Spin-polarized electrons in the n = 2 Landau level at ν = 2/3 with Coulomb repulsion: bounds in the thermodynamic limit

Spin-polarized electrons are restricted to the n = 2 Landau level of the infinite plane, at filling ν = 2/3. In units of the magnetic length ℓ and e²/ℓ, the potential's Fourier transform is 2πf(q)/q with f = 1, the level's form factor is F(q) exp(−q²/4) with F = 1 − q² + (1/8) q⁴, and a uniform background cancels the q = 0 term. Bound e, the least energy per particle of a translation-invariant state.

Bounds are rounded outwards (lower ones down, upper ones up). Gaps come from the printed numbers.

A full level has the exchange energy −X, with X = ½∫ f F² exp(−q²/2) dq ≈ 0.40146 (rounded up), and uniform Hartree–Fock has e₀ = −νX ≈ −0.2676. Fourier components b_G of the local filling add Σ b_G² U(G)/(2ν), where U is the direct minus the exchange potential. These periodic states (the crystals are triangular), averaged over translations, bound e from above. Each shows its first shells with |b_G| > 0.002, with U at the unrounded G, and r collects the other shells and the rounding.
Stripes of wave number 1, G ≈ 1.00, 2.00, 4.00: e₀ + (3/4)·[2·0.276²·(−0.472) + 2·0.138²·(−0.361) + 2·0.069²·(−0.305) + r] ≤ −0.335, with r ≈ −0.002.
Hole crystal, G ≈ 1.56, 2.69, 3.11: e₀ + (3/4)·[6·0.182²·(−0.368) + 6·0.055²·(−0.358) + 6·0.029²·(−0.338) + r] ≤ −0.328, with r ≈ −0.0001.
Two-hole bubbles, G ≈ 1.10, 1.90, 2.20: e₀ + (3/4)·[6·0.172²·(−0.467) + 6·0.013²·(−0.357) + 6·0.021²·(−0.368) + r] ≤ −0.3411, with r ≈ −0.0138.
Three-hole bubbles, G ≈ 0.90, 1.56, 1.80: e₀ + (3/4)·[6·0.170²·(−0.447) + 6·0.006²·(−0.368) + 6·0.027²·(−0.355) + r] ≤ −0.337, with r ≈ −0.0147.

The pair projector on relative angular momentum m has the Fourier transform 4π L_m(q²) exp(−q²/2), with Laguerre's L_m. A positive-definite interaction costs at least its Hartree energy less its self-energy, which for that projector is ν − (−1)^m per particle. Pairs with even m don't occur, so their energies can be changed freely, and the others can be lowered. So add any pair energies w_m with w_m ≤ 0 for odd m and P(q) = f F² + 2q Σ w_m L_m(q²) ≥ 0 for q ≥ 0. As hole pairs can't be negative, the number of pairs per particle at each odd m is also at least 2(2ν − 1)/ν = 1. Then e ≥ −X − (1/3) Σ_even w_m + (2/3) Σ_odd w_m.
With w₀, …, w₆ = −0.074, 0, −0.043, −0.013, −0.061, −0.01, 0, Σ w_m L_m(x) = −0.201 + 0.419 x − 0.548 x²/2! + 0.357 x³/3! − 0.111 x⁴/4! + 0.01 x⁵/5!, at x = q². An exact root count shows P ≥ 0, with local minima of 0.0019 at q ≈ 1.09, 0.027 at q ≈ 2.49 and 0.31 at q ≈ 3.70. So e ≥ −0.40146 + (−1/3)·(−0.178) + (2/3)·(−0.023) ≥ −0.3575.
With w₀, …, w₈ = −0.087, 0, −0.0477, −0.0191, −0.0675, −0.014, −0.0026, 0, 0.0004, Σ w_m L_m(x) = −0.2375 + 0.5051 x − 0.6778 x²/2! + 0.4587 x³/3! − 0.1485 x⁴/4! + 0.0072 x⁵/5! + 0.0086 x⁶/6! − 0.0032 x⁷/7! + 0.0004 x⁸/8!, at x = q². An exact root count shows P ≥ 0, with local minima of 0.00024 at q ≈ 1.11, 0.0011 at q ≈ 2.39 and 0.049 at q ≈ 3.44. So e ≥ −0.40146 + (−1/3)·(−0.2044) + (2/3)·(−0.0331) ≥ −0.3554.

The table gives the best such bound, with w_m to six places, as more m are used, so its rows are separate certificates that can beat the more coarsely rounded working above. It also describes the dual optimum (uncertified): the rings where P = 0, which carry all its structure factor, and its pairs per particle in each channel, which would be 4/3 without correlations.
m ≤ | e ≥ | gap | first rings, q | pairs, m = 1, 3, … | time
0 | −0.4015 | 82% | – | – | 50 ms
2 | −0.4015 | 82% | – | – | 0.3 s
4 | −0.4015 | 82% | – | – | 0.3 s
6 | −0.3569 | 21% | 1.09, 2.48, 3.78 | 1.34, 1.00, 1.00 | 0.4 s
8 | −0.3553 | 19% | 1.11, 2.39, 3.47 | 1.31, 1.00, 1.00, 1.34 | 0.3 s
12 | −0.3552 | 19% | 1.11, 2.39, 3.46 | 1.31, 1.00, 1.00, 1.36 | 0.4 s
20 | −0.3551 | 19% | 1.11, 2.38, 3.37 | 1.31, 1.00, 1.00, 1.41 | 0.3 s
32 | −0.3551 | 19% | 1.11, 2.36, 3.14 | 1.31, 1.00, 1.00, 1.44 | 1 s
So −0.3551 ≤ e ≤ −0.3411, with the lower bound from the row m ≤ 20, whose own certificate isn't printed. Gaps are shares of e₀ − (−0.3411) = 0.0735, and include the trial state's error.

Other fillings, with m ≤ 20:
ν | e ≥ | e ≤ | best state tried
1/6 | −0.2639 | −0.2460 | electron crystal
1/4 | −0.2881 | −0.2639 | two-electron bubbles
1/3 | −0.3088 | −0.2807 | two-electron bubbles
2/5 | −0.3241 | −0.2914 | three-electron bubbles
1/2 | −0.3392 | −0.3070 | stripes of wave number 1